Two electrons in a prolate quantum dot

Two electrons in a trap with frequencies 1.5, 1.5 and 1 have the relative Hamiltonian H = p² + ¼[2.25(x² + y²) + z²] + λ/r on ℝ³, in oscillator units, with λ = 6. E₁ ≤ E₂ ≤ … are its triplet levels that are odd in z, with angular momentum 0 about that axis.

Bounds, including ρ, are rounded outwards (lower ones down, upper ones up). Gaps come from the printed numbers.

At λ = 0, the levels (i + ½) + 1.5(j + 1), with i odd and j = 0, 2, …, begin with 3 at (1, 0), 5 at (3, 0), 6 at (1, 2), 7 at (5, 0), 8 at (3, 2) and 9 at (1, 4). The tangent 6/r ≥ 9/2.61 − 3r²/2.61³ takes 0.67493 off each squared trap frequency, leaving modes 0.5701 and 1.2550. So E₁ ≥ 5.558 from 3.4483 + 1.5 × 0.5701 + 1 × 1.2550 and E₂ ≥ 6.698 from 3.4483 + 3.5 × 0.5701 + 1 × 1.2550.

Trial functions are rᵏ Y(l, m = 0) exp(−0.3r²), with θ the angle from the z axis and |l| ≤ k ≤ D. H sends rᵏ to [l(l + 1) − k(k + 1)]rᵏ⁻² + λrᵏ⁻¹ + (1.2k + 1.8)rᵏ + (0.2025 − 0.3125 cos²θ)rᵏ⁺², and between l = 1, 3 and 5, cos²θ has diagonal 3/5, 23/45, 59/117 and couplings √(12/175) and √(400/6237).

Levels rise with λ, and if Eₙ₊₁ ≥ ρ, a state with mean η < ρ and variance σ² proves Eₙ ≥ η − σ²/(ρ − η). So start from E₆ ≥ 9, and raise λ while the Ritz value of E₅ (D = 28) stays under that.
λ | Ritz values just below η | η − σ²/(ρ − η) | from here on
2.6 | 4.38, 6.15, 7.14, 8.02 | 8.9578 − (6.0×10⁻¹⁷)/(9 − 8.9578) | E₅ ≥ 8.957
5 | 5.49, 7.13, 8.11 | 8.9147 − (1.5×10⁻¹⁶)/(8.957 − 8.9147) | E₄ ≥ 8.914

At λ = 6, take ρ = 8.914. On the lowest three Ritz vectors, each negative eigenvalue μ of H − ρ against (H − ρ)² gives one of Lehmann's lower bounds ρ + 1/μ, from E₃ down. E₁'s gap is relative to its Coulomb shift 2.92.
D | functions | E₃ | E₂ | E₁ | σ² for E₁ | gap | time
4 | 6 | [7.26, 8.67] | [6.74, 7.75] | [5.907, 5.936] | 0.057 | 0.99% | 6 ms
6 | 12 | [8.36, 8.51] | [7.468, 7.535] | [5.9194, 5.9210] | 0.0040 | 0.055% | 9 ms
8 | 20 | [8.4893, 8.4975] | [7.5097, 7.5153] | [5.920201, 5.920261] | 0.00017 | 0.0021% | 10 ms
12 | 42 | [8.4970198, 8.4970280] | [7.514067, 7.514078] | [5.920239650, 5.920239701] | 1.5×10⁻⁷ | 1.7×10⁻⁶% | 20 ms
For E₁ alone, ρ = 6.698 would have served too. E₁'s trial state has weights 0.9048, 0.0913, 0.0038, 0.0001 in l = 1, 3, 5, 7, and under 0.0001 in each other l.